Barta and Temple with polynomials for a quartic potential in a disc

(a) A particle in the unit disc, with ψ = 0 on the boundary, has H = −∇² + V with V = −2r⁴ (ħ²/2m = 1). E₀ is its lowest energy. Enclose E₀.
(b) As in (a), with V = −8r⁴.

Bounds are rounded outwards (lower ones down, upper ones up), the second level without V is rounded down, and energy variances are rounded up. Gaps and percentages come from the rounded numbers as printed.

(a) The ground state has no node, so work among radial states. Here ∇²ψ = ψ″ + ψ′/r, with weight r.

If ψ > 0 inside, Barta's inequality gives E₀ ≥ inf U, where U = Hψ/ψ.

For ψ = (1 − r²)(1 − r²/3) = 1 − 4r²/3 + r⁴/3, Hψ = 16/3 − 16r²/3 − 2r⁴ + 8r⁶/3 − 2r⁸/3, and
  (3 − r²)(U − 16/3) = 16r²/3 − 6r⁴ + 2r⁶ = 2r²(r² − 3/2)² + 5r²/6 ≥ 0
so E₀ ≥ 16/3 > 5.33333.

Without V the second level of this sector is j² > 30, with j the second zero of the Bessel function of order 0. As
  V + 2 = 2 − 2r⁴ = (1 − r²)(2 + 2r²) ≥ 0
H's second level is E₁ ≥ 30 − 2 = 28 = ρ. If E₁ ≥ ρ, then (H − E₀)(H − ρ) ≥ 0, so a state of mean energy η < ρ and variance σ² gives Temple's bounds η − σ²/(ρ − η) ≤ E₀ ≤ η.

For ψ = 1 − 4r²/3 + r⁴/3, (H − 6)ψ = −2/3 + 8r²/3 − 4r⁴ + 8r⁶/3 − 2r⁸/3. Averaging over the normalized measure, ⟨rⁿ⟩ = 2/(n + 2). Then
  ‖ψ‖² = ⟨1 − 8r²/3 + 22r⁴/9 − 8r⁶/9 + r⁸/9⟩ = 1 − 4/3 + 22/27 − 2/9 + 1/45 = 38/135
  (ψ, (H − 6)ψ) = ⟨−2/3 + 32r²/9 − 70r⁴/9 + 80r⁶/9 − 50r⁸/9 + 16r¹⁰/9 − 2r¹²/9⟩ = −2/3 + 16/9 − 70/27 + 20/9 − 10/9 + 8/27 − 2/63 = −20/189
  ‖(H − 6)ψ‖² = ⟨4/9 − 32r²/9 + 112r⁴/9 − 224r⁶/9 + 280r⁸/9 − 224r¹⁰/9 + 112r¹²/9 − 32r¹⁴/9 + 4r¹⁶/9⟩ = 4/9 − 16/9 + 112/27 − 56/9 + 56/9 − 112/27 + 16/9 − 4/9 + 4/81 = 4/81
so η = 6 + (−20/189)/(38/135) = 748/133 and σ² = (4/81)/(38/135) − (50/133)² < 0.0342. Thus E₀ ≥ 748/133 − 0.0342/(28 − 748/133) > 5.62253.

So 5.62253 ≤ E₀ ≤ 5.62407, a gap of 0.027% of the kinetic energy (5.79). Numerically (uncertified) E₀ ≈ 5.622669. On the same scale the lower bounds 5.33333 and 5.62253 miss it by 5.0% and 0.0024%, and the upper by 0.024%.

(b) For ψ = (1 − r²)(1 − 9r²/40) = 1 − 49r²/40 + 9r⁴/40, Hψ = 49/10 − 18r²/5 − 8r⁴ + 49r⁶/5 − 9r⁸/5, and
  (1 − r)(1 + r)(40 − 9r²)(U − 39/8) = 1 + 759r²/8 − 2911r⁴/8 + 392r⁶ − 72r⁸ = r²(r² − 11/20)²(1564/5 − 72r²) + 1 + 253r²/1000 + 397r⁴/200 ≥ 0
so E₀ ≥ 39/8 = 4.875.

As
  V + 8 = 8 − 8r⁴ = (1 − r²)(8 + 8r²) ≥ 0
H's second level is E₁ ≥ 30 − 8 = 22 = ρ.

For ψ = 1 − 5r²/4 + r⁴/4, (H − 5)ψ = 9r²/4 − 37r⁴/4 + 10r⁶ − 2r⁸. Averaging over the normalized measure, ⟨rⁿ⟩ = 2/(n + 2). Then
  ‖ψ‖² = ⟨1 − 5r²/2 + 33r⁴/16 − 5r⁶/8 + r⁸/16⟩ = 1 − 5/4 + 11/16 − 5/32 + 1/80 = 47/160
  (ψ, (H − 5)ψ) = ⟨9r²/4 − 193r⁴/16 + 177r⁶/8 − 269r⁸/16 + 5r¹⁰ − r¹²/2⟩ = 9/8 − 193/48 + 177/32 − 269/80 + 5/6 − 1/14 = 39/1120
  ‖(H − 5)ψ‖² = ⟨81r⁴/16 − 333r⁶/8 + 2089r⁸/16 − 194r¹⁰ + 137r¹² − 40r¹⁴ + 4r¹⁶⟩ = 27/16 − 333/32 + 2089/80 − 97/3 + 137/7 − 5 + 4/9 = 769/10080
so η = 5 + (39/1120)/(47/160) = 1684/329 and σ² = (769/10080)/(47/160) − (39/329)² < 0.246. Thus E₀ ≥ 1684/329 − 0.246/(22 − 1684/329) > 5.10396.

So 5.10396 ≤ E₀ ≤ 5.11855, a gap of 0.25% of the kinetic energy (5.81). Numerically (uncertified) E₀ ≈ 5.118118. On the same scale the lower bounds 4.87500 and 5.10396 miss it by 4.2% and 0.24%, and the upper by 0.0074%.